Using the spin of an open shell in a 2-RDM bound: 5 electrons in 6 orbitals of H₂B···H···N=CH₂ with H1 1.39 Å from B and 1.25 Å from N

The reacting complex H₂B···H···N=CH₂, with H1 1.39 Å from B and 1.25 Å from N, in a straight line. It lies in the xy plane. We keep 5 electrons in 6 localized ROHF/def2-SVP orbitals of the doublet, and freeze the other 18. Filled in the mean field: 1 = σ(B–H1–N), 2 = πz(N–C). Half filled: 3 = sp(B) + p(N). Empty: 4 = pz(B), 5 = πz*(N–C), 6 = σ*(B–H1–N).

H = Σ h_pq E_pq + ½ Σ (pq|rs)(E_pq E_rs − δ_qr E_ps), where E_pq = a_p†a_q + b_p†b_q, and a and b annihilate up and down electrons. Our bounds are for this finite model, defined by these rounded integrals, with h_pq = h_qp, (pq|rs) = (qp|rs) = (rs|pq) and all others zero. Repulsion integrals under 4 were replaced by their mean field. All energies are in millihartree.
h11 = −2242, h22 = −1987, h33 = −1835, h44 = −1157, h55 = −1630, h66 = −1297, h13 = 264, h16 = 122, h24 = 21, h25 = −280, h36 = 238
(11|11) = 559, (11|22) = 334, (11|33) = 447, (11|44) = 327, (11|55) = 327, (11|66) = 558, (22|22) = 502, (22|33) = 373, (22|44) = 174, (22|55) = 505, (22|66) = 319, (33|33) = 445, (33|44) = 299, (33|55) = 370, (33|66) = 443, (44|44) = 480, (44|55) = 169, (44|66) = 358, (55|55) = 541, (55|66) = 314, (66|66) = 594
(12|12) = 9, (13|13) = 129, (14|14) = 16, (15|15) = 7, (16|16) = 118, (23|23) = 12, (25|25) = 152, (26|26) = 6, (34|34) = 18, (35|35) = 11, (36|36) = 88, (46|46) = 18, (56|56) = 7
(11|16) = −96, (11|25) = 79, (11|36) = −32, (22|13) = −111, (22|16) = 10, (22|24) = −16, (22|25) = 43, (22|36) = −98, (22|45) = −4, (33|13) = −50, (33|16) = 5, (33|24) = −5, (33|25) = 91, (33|36) = −54, (33|45) = −6, (44|13) = 94, (44|16) = 22, (44|24) = 10, (44|25) = 20, (44|36) = 82, (55|13) = −113, (55|16) = 14, (55|24) = −17, (55|25) = 17, (55|36) = −100, (66|13) = 13, (66|16) = −104, (66|25) = 82, (66|36) = −20, (66|45) = −4
(12|15) = 7, (12|23) = −9, (12|26) = 5, (12|35) = −8, (12|56) = 5, (13|16) = −14, (13|24) = 9, (13|25) = −45, (13|36) = 91, (14|34) = 17, (14|46) = 15, (15|23) = −8, (15|26) = 5, (15|35) = −8, (15|56) = 6, (16|25) = 9, (16|36) = 9, (23|26) = −7, (23|35) = 10, (23|56) = −7, (24|36) = 8, (25|36) = −42, (25|45) = −9, (26|35) = −6, (26|56) = 7, (34|46) = 16, (35|56) = −7

How cheaply can we narrow the window on the energy E of the lowest doublet, and how much comes from its spin alone? The variational 2-RDM (two-electron reduced density matrix) lower bound, or bootstrap, is a semidefinite program. Its unknowns are the one- and two-body moments (expectation values), and it minimizes ⟨H⟩ under conditions that the true state meets. The moments that it finds, the minimizer, need not be those of any state. They can be taken real, and averaged over spin rotations and the changes of orbitals' signs that leave H unchanged. For an open shell, averaging over rotations makes the program smaller but the bound weaker. We start with the sum rules ⟨N⟩ = 5, ⟨E_pq N⟩ = 5⟨E_pq⟩ and ⟨S²⟩ = ¾, and with ⟨O†O⟩ ≥ 0 for every O that removes two electrons (the P condition), adds two (Q) or moves one (G). Our plan from the start is to take the state with Sz = S in place of the average over rotations. In the first step we compare that with some cheap conditions, and then we set a target for the gap. At each later step we try further conditions, going on to larger ones, up to a limit, if none gains much. We shortlist them by their results, and from that list keep the cheapest that meets the target, or else the cheapest that gains at least two thirds as much as the best.

For orbital 1, say, α1 = a1†a1, β1 = b1†b1, α1′ = 1 − α1, n1 = E11, m1 = 2 − n1, S1 is its spin, and z1, s1 and d1 project on zero, single and double occupation. A configuration lists the number of electrons in each orbital. The upper bound comes from a trial state, here the lowest doublet eigenvector, at −6471.604. Its main configurations, with their weights rounded down, are 221000 93.8%, 201020 3.6%, 121001 1.1%, 021002 0.42%, 211010 0.34%, 112010 0.19%. Numbers are computed in floating point unless they are called proved. Proved bounds are rounded outwards. Unproved energies and gains can be off by 1 in their last digit, as we round them so that they add up. Working uses the printed numbers, an expectation value given without working uses the unrounded moments, and a 0 may be a small number rounded.

Step 1. P, Q and G give −6479.598, which leaves a gap of 7.994. We show a few of the moments, rounded, in units of 10⁻⁴. We mostly pick ones that differ a lot from the trial state's, or that a test below depends on.
moment | meaning | trial state | minimizer
d6 | σ*(B–H1–N) doubly occupied | 45 | 113
z1 | σ(B–H1–N) empty | 48 | 127
S1·S3 | spin correlation of σ(B–H1–N) and orbital 3 | −56 | −102
S2·S3 | spin correlation of πz(N–C) and orbital 3 | −10 | 119
S3·S5 | spin correlation of orbital 3 and πz*(N–C) | −23 | 100
E61 | an electron from σ(B–H1–N) to σ*(B–H1–N) | −56 | −59
E61² | a pair from σ(B–H1–N) to σ*(B–H1–N) | −1323 | −1638
Against the trial state, the minimizer changes the terms of H that move no electrons by +9.79. Among the others, it saves most on moving a pair from σ(B–H1–N) to σ*(B–H1–N) (−3.71), then an electron from σ(B–H1–N) to σ*(B–H1–N) (−3.20), then a pair from πz(N–C) to πz*(N–C) (−2.84).

In this step we search separately for inequalities that involve the total spin, and reserve up to two numbered tests for them, even if other kinds of test promise more. To find the other numbered tests, we scan thousands of simple inequalities and equations at the minimizer, and pick a few that it breaks, favouring short ones with a large estimated gain.

(1) While σ(B–H1–N) holds one electron, the other orbitals have spin 0 or 1, to make ½ in all. Then S1·S = ½(S² + S1² − (S − S1)²) is ¾ or −¼. So S1·S ≥ −¼ s1.
⟨S1·S⟩ = ⟨¾ s1 + S1·S2 + S1·S3 + S1·S4 + S1·S5 + S1·S6⟩ = ¾(9) + (−8) + (−102) + 2 + 4 + (−2) ≈ −99
⟨¼ s1 + S1·S⟩ = ¼(9) + (−99) ≈ −97, which is impossible. The trial state gives 119. Mixing in 97/216 ≈ 45% of the trial state would repair it, so alone it can close at most that much of the gap.

(2) Let T = S2 + S5, the spin of πz(N–C) and πz*(N–C), and R = S − T. They must couple to spin ½, so T·S = ½(S² + T² − R²) is 0 if T² = 0, and otherwise has these ranges: T² = ¾, −¼ to ¾; T² = 2, −½ to 1. So T² − T·S ≥ 0.
⟨T·R⟩ = ⟨S1·S2 + S2·S3 + S2·S4 + S2·S6 + S1·S5 + S3·S5 + S4·S5 + S5·S6⟩ = −8 + 119 + (−8) + 5 + 4 + 100 + 8 + (−11) = 209
With T·S = T² + T·R, ⟨T² − T·S⟩ = ⟨−T·R⟩ = −209, which is impossible. The trial state gives 43. So alone it can close at most 209/252 ≈ 83% of the gap.

(3) X = β1′ + α3 + α6 − α1′ − β6 takes integer values, so X(X − 1) ≥ 0.
⟨½X(X − 1)⟩ = ⟨α1′ + β6 − α1′β1′ − α1′α3 + β1′α3 − α1′α6 + β1′α6 + α1′β6 − β1′β6 + α3α6 − α3β6 − α6β6⟩ = 132 + 120 − 127 − 102 + 33 − 117 + 116 + 116 − 117 + 17 − 90 − 113 = −132, which is impossible. The trial state gives 103.

Erdahl's T1 condition is ⟨O†O + OO†⟩ ≥ 0 for any sum O of products of three annihilators. The three-body terms cancel. T2 is like T1, but for products of a creator followed by two annihilators. T2′ extends T2 by letting each of its two squares add its own single annihilators, on any of the same orbitals, to O. Braces limit O to some orbitals. Three sets in braces give the orbitals for each of O's three factors. Doublet or quartet limits O to that spin. We can ask that a few orbitals have a positive reduced density matrix, with only the electron numbers and spins that the other orbitals can complete. Its higher moments are new unknowns, shared with any other condition on those orbitals.
A condition's cost is its number of Lagrange multipliers: one for an equation or inequality, and r(r + 1)/2 for each spin block with r rows, which makes 2034 for P, Q and G. Its least eigenvalue is that of its matrix at the current minimizer, in the moments' units, with a row for each distinct product of operators. Its gain is the rise in the bound when we add it and solve again. A density matrix has a row for each allowed state. Higher moments are chosen to make the least eigenvalue as large as possible, even where kept conditions share them.
Instead of averaging over rotations, we can take the member |ψ⟩ of the multiplet with Sz = S. Its up and down moments are then separate unknowns, the sum rules say that N↑ − 3, N↓ − 2 and S₊ = Σ a_p†b_p annihilate it, and each block has one change in Sz instead of one spin.
To search for good orbitals for a type of condition, we estimate the gains of many choices, solve with up to three of the most promising, and list the best. Other candidates may just take the orbitals of a numbered test. In all we solve with 15 conditions, and list 9.
condition | cost | least eigenvalue | gain
(1) alone | 1 | – | 0.409
(2) alone | 1 | – | 1.358
doublet T1 on {1,3}{2,5}{2,5} | 36 | −184 | 1.414
(3) for every choice of orbitals | 60 | – | 1.020
T2′ on {1,3} | 81 | −64 | 0.752
density matrix of {1,3,6} | 104 | −7.0 | 2.558
doublet T2 on {1,3}†{2,5}{1,2,5} | 136 | −171 | 1.604
T1 on {2,3}{1,2,5}{2,3,5,6} | 423 | −185 | 3.608
P, Q and G for Sz = S | 5772 | – | 5.579
Taking Sz = S gains most in this table, but we put a low cap on the others' cost. Adding all of T1 instead would gain 5.077 at a cost of 2695. As planned, we take Sz = S from now on, and the gap falls to 2.415. We set a target of 0.2.

Step 2.
moment | meaning | trial state | minimizer
m1m2 | holes in σ(B–H1–N) times holes in πz(N–C) | 44 | 140
m1n6 | holes in σ(B–H1–N) times electrons in σ*(B–H1–N) | 304 | 341
α3 − β3 | spin density of orbital 3 | 9754 | 9716
α4 − β4 | spin density of pz(B) | 0 | 26
E52E63 | electrons from πz(N–C) to πz*(N–C) and from orbital 3 to σ*(B–H1–N) | 402 | 632

The negative eigenvalues of the whole T1 matrix, over spin orbitals, add up to −604 in those units, with most weight on products of the orbitals 126 (10%), 235 (10%), 136 (7%) and 125 (7%). Those of T2 add up to −3389, led by 5†25 (3%), 3†16 (3%), 6†36 (3%) and 2†25 (3%).

(4) X = α3 + α6 − α1′ takes integer values, so X(X − 1) ≥ 0.
⟨½X(X − 1)⟩ = ⟨α1′ − α1′α3 − α1′α6 + α3α6⟩ = 79 − 59 − 75 + 37 = −18, which is impossible. The trial state gives 0.7.

(5) In a doublet, the spins of pz(B) and σ*(B–H1–N) are correlated equally along every axis, since S4·S6 − 3 S4z S6z has spin 2, which can't couple ½ to ½.
⟨S4·S6 − 3 S4z S6z⟩ = ⟨−½ α4α6 + ½ β4α6 + ½ α4β6 − a4†b6†b4a6 − ½ β4β6⟩ = −½(13) + ½(2) + ½(1) − 0 − ½(4) = −7, which is impossible.

Spin-resolved P, Q and G count only the part of O|ψ⟩ whose spin equals its Sz = M ≥ 0. With O′ = [S₊, O] and O″ = [S₊, O′], its squared norm is ⟨O†O⟩ − ⟨O′†O′⟩/(2M + 2) + ⟨O″†O″⟩/(2(2M + 2)(2M + 3)). The quadrupole sum rules say that all two-body operators of spin 2 have zero expectation in a doublet.
We solve with 15 conditions, and list 11.
condition | cost | least eigenvalue | gain
(4) alone | 1 | – | 0.103
(4) for every choice of orbitals | 20 | – | 0.103
T1 on {2,4,5} | 92 | −18 | 0.151
quadrupole sum rules | 120 | – | 0.286
density matrix of {1,3,6} | 218 | – | 0.880
T2 on {1,3,6}†{2,5}{2,5} | 252 | −26 | 0.350
T1 on {1}{3,6}{1,2,3,5} | 372 | −18 | 0.205
density matrices of all pairs | 390 | – | 0.011
spin-resolved P | 786 | −29 | 0.142
spin-resolved Q | 786 | −30 | 0.084
spin-resolved G | 3294 | −38 | 0.726
We keep the density matrix of {1,3,6}, and the gap falls to 1.535.

Step 3.
moment | meaning | trial state | minimizer
m1m2 | holes in σ(B–H1–N) times holes in πz(N–C) | 44 | 114
m1n5 | holes in σ(B–H1–N) times electrons in πz*(N–C) | 44 | 102
α3 − β3 | spin density of orbital 3 | 9754 | 9739
α4 − β4 | spin density of pz(B) | 0 | 10
E31E52 | electrons from σ(B–H1–N) to orbital 3 and from πz(N–C) to πz*(N–C) | 564 | 660

The negative eigenvalues of T1 add up to −360, led by 235 (13%), 125 (10%), 256 (8%) and 126 (7%). Those of T2 add up to −1996, led by 5†25 (5%), 2†25 (4%), 3†25 (4%) and 2†23 (4%).

(6) In a doublet, the spins of σ(B–H1–N) and orbital 3 are correlated equally along every axis, since 3 S1z S3z − S1·S3 has spin 2, which can't couple ½ to ½.
⟨3 S1z S3z − S1·S3⟩ = ⟨−½ α1′α3 + ½ β1′α3 + ½ α1′β3 + a1†b3†b1a3 − ½ β1′β3⟩ = −½(69) + ½(95) + ½(7) + 38 − ½(118) = −4.5, which is impossible.

We solve with 12 conditions, and list 8.
condition | cost | least eigenvalue | gain
T1 on {2,3,5} | 92 | −7.3 | 0.040
quadrupole sum rules | 120 | – | 0.162
density matrix of {2,3,5} | 218 | – | 0.087
T2 on {1,3,6}†{2,5}{2,5} | 252 | −20 | 0.342
T1 on {2,5}{2,5}{1,3,6} | 252 | −22 | 0.461
spin-resolved P | 786 | −21 | 0.076
spin-resolved Q | 786 | −18 | 0.035
spin-resolved G | 3294 | −23 | 0.334
We keep T1 on {2,5}{2,5}{1,3,6}, and the gap falls to 1.074.

Step 4. The unit is now 10⁻⁵.
moment | meaning | trial state | minimizer
m1m2 | holes in σ(B–H1–N) times holes in πz(N–C) | 444 | 1018
n4n6 | electrons in pz(B) times electrons in σ*(B–H1–N) | 7 | 140
α2 − β2 | spin density of πz(N–C) | 284 | 361
α3 − β3 | spin density of orbital 3 | 97539 | 97352
E31E52 | electrons from σ(B–H1–N) to orbital 3 and from πz(N–C) to πz*(N–C) | 5645 | 6465
Against the trial state, the minimizer changes the terms of H that move no electrons by +1.75. Among the others, it saves most on moving two electrons from σ(B–H1–N) and πz(N–C) to orbital 3 and πz*(N–C) (−0.71), then two electrons from πz(N–C) and orbital 3 to πz*(N–C) and σ*(B–H1–N) (−0.54), then an electron from σ(B–H1–N) to orbital 3 (−0.32).

The negative eigenvalues of T1 add up to −2268, led by 136 (11%), 156 (8%), 225 (8%) and 235 (6%). Those of T2 add up to −12467, led by 5†25 (4%), 2†16 (4%), 3†25 (4%) and 1†25 (3%).

(7) O = 3 a4b6 + 2 a3b4 leads to M = ½, and has O′ = 2 b4b3 + 3 b6b4 and O″ = 0.
⟨O†O⟩ = ⟨4 α3β4 + 9 α4β6 + 12 a4†b6†b4a3⟩ = 4(46) + 9(18) + 12(−2) = 322
⟨O′†O′⟩ = ⟨4 β3β4 + 9 β4β6 − 12 b6†b3β4⟩ = 4(76) + 9(54) − 12(−53) = 1426
So the part with that spin has a squared norm proportional to 3⟨O†O⟩ − ⟨O′†O′⟩ = 3(322) − 1426 = −460, which is impossible. The trial state gives 341. So alone it can close at most 460/801 ≈ 57% of the gap.

(8) This tests the amplitude for moving two electrons from orbital 3 and σ*(B–H1–N) to pz(B) with the T2 operators u = b4†b3b6, v = b4†b1b6, w = a6†b3a4 and x = a6†a4b6, writing (u,v) for ⟨u†v + vu†⟩.
(u,u) = ⟨β3β4′β6 + β3′β4β6′⟩ = ⟨β4 − β3β4 + β3β6 − β4β6⟩ = 142 − 76 + 7 − 54 = 19
(v,v) = ⟨β1β4′β6 + β1′β4β6′⟩ = ⟨β6 + β1′β4 − β1′β6 − β4β6⟩ = 713 + 131 − 701 − 54 = 89
(w,w) = ⟨β3α4α6′ + β3′α4′α6⟩ = ⟨α6 + β3α4 − β3α6 − α4α6⟩ = 1592 + 73 − 821 − 45 = 799
(x,x) = ⟨α4α6′β6 + α4′α6β6′⟩ = ⟨α6 − α4α6 + α4β6 − α6β6⟩ = 1592 − 45 + 18 − 473 = 1092
(u,v) = ⟨−b3†b1β4 + b3†b1β6⟩ = −(−13) + (−3) = 10
(u,w) = ⟨a6†b6†b4a4⟩ = 137
(u,x) = ⟨a4†b4†b3a6⟩ = 217
(v,w) = 0
(v,x) = ⟨a4†b4†b1a6⟩ = −133
(w,x) = ⟨−b6†b3α4 + b6†b3α6⟩ = −(−15) + (−24) = −9
For O = 6u − 2v − w − x, (O,O) = 36(19) + 4(89) + 799 + 1092 − 24(10) − 12(137) − 12(217) + 4(0) + 4(−133) + 2(−9) = −2107, which is impossible. The trial state gives 925. So alone it can close at most 2107/3032 ≈ 69% of the gap.

We solve with 34 conditions, and list 12. From a long list like this one we also drop some at random, but never the best of all.
condition | cost | least eigenvalue | gain
(8) alone | 1 | – | 0.044
(7) alone | 1 | – | 0.003
(8) with any coefficients | 10 | −54 | 0.049
quadrupole sum rules | 120 | – | 0.138
spin-resolved P | 786 | −80 | 0.052
spin-resolved Q | 786 | −11 | 0.014
T1 on {1,2,3,6}{1,2,3,6}{2,3,5,6} | 2272 | −107 | 0.290
T1 on {1,2,3,4,6} | 2660 | −94 | 0.238
T2′ on {1,2,3,6}†{2,5}{1,2,5} | 3126 | −62 | 0.124
spin-resolved G | 3294 | −124 | 0.164
all of T1 | 8610 | −138 | 0.611
T2 on {1,2,3,5,6}†{2,5}{1,2,3,5,6} | 14600 | −134 | 0.392
We keep all of T1, and the gap falls to 0.463.

Step 5.
moment | meaning | trial state | minimizer
n4 | electrons in pz(B) | 158 | 276
m1n4 | holes in σ(B–H1–N) times electrons in pz(B) | 192 | 301
α3 − β3 | spin density of orbital 3 | 97539 | 97409
α4 − β4 | spin density of pz(B) | 1 | 54
E31E52 | electrons from σ(B–H1–N) to orbital 3 and from πz(N–C) to πz*(N–C) | 5645 | 6074

The negative eigenvalues of T2 add up to −1791, led by 5†25 (6%), 6†36 (5%), 2†25 (4%) and 6†16 (4%).

(9) X = β3 + α4 + β6 − β1′ takes integer values, so X(X − 1) ≥ 0.
⟨½X(X − 1)⟩ = ⟨β1′ − β1′β3 − β1′α4 − β1′β6 + β3α4 + β3β6 + α4β6⟩ = 1812 − 1066 − 123 − 691 + 36 + 4 + 5 = −23, which is impossible. The trial state gives 11. So alone it can close at most 23/34 ≈ 68% of the gap.

(10) In a doublet, the spins of orbital 3 and pz(B) are correlated equally along every axis, since S3·S4 − 3 S3z S4z has spin 2, which can't couple ½ to ½.
⟨S3·S4 − 3 S3z S4z⟩ = ⟨−½ α3α4 + ½ β3α4 + ½ α3β4 − a3†b4†b3a4 − ½ β3β4⟩ = −½(60) + ½(36) + ½(34) − 5 − ½(43) = −21.5, which is impossible.

We solve with 15 conditions, and list 12.
condition | cost | least eigenvalue | gain
(9) alone | 1 | – | 0.012
quadrupole sum rules | 120 | – | 0.087
density matrix of {2,4,5} | 218 | – | 0.017
spin-resolved P | 786 | −60 | 0.030
spin-resolved Q | 786 | −27 | 0.003
T2′ on {2,4,5} | 1896 | −24 | 0.003
T2 on {1,3,6}†{4,6}{1,3,4} | 2592 | −10 | 0.004
spin-resolved G | 3294 | −53 | 0.050
T2 on {1,2,3,5,6}†{2,5}{1,2,3,5,6} | 14600 | −44 | 0.086
T2 on {1,2,3,5,6}†{3,5,6}{1,2,5,6} | 23240 | −34 | 0.118
T2′ on {1,2,3,5,6} | 36960 | −71 | 0.267
all of T2 | 102132 | −68 | 0.432
We keep T2′ on {1,2,3,5,6}, and the gap falls to 0.196.

That meets the target. All three spin-resolved conditions and the quadrupole sum rules, in place of our additions, would leave 1.400. Leaving out each addition in turn would lose 0.010, 0.000, 0.073 and 0.267. So T1 on {2,5}{2,5}{1,3,6}, the costliest that the target can spare, could now be dropped, which would save 252 and leave a gap of 0.196. For comparison, P, Q and G for Sz = S would leave 0.667 with all of T1 at a cost of 8610, or 0.032 with all of T2′ at a cost of 109632.

For the conditions that we kept, the Lagrange multipliers write H as a constant plus terms with nonnegative expectation values (a sum-of-squares certificate, too long to print). Rounding them and the trial state, checking in exact arithmetic and rounding the result outwards proves −6471.800 ≤ E ≤ −6471.603.
Evaluating the certificate in the trial state shows where the remaining gap is, rounded so as to add up: 0.009 in P, 0.006 in Q, 0.073 in G, 0.005 in the density matrix of {1,3,6}, 0.036 in all of T1 and 0.067 in T2′ on {1,2,3,5,6}. The other condition has under 0.001.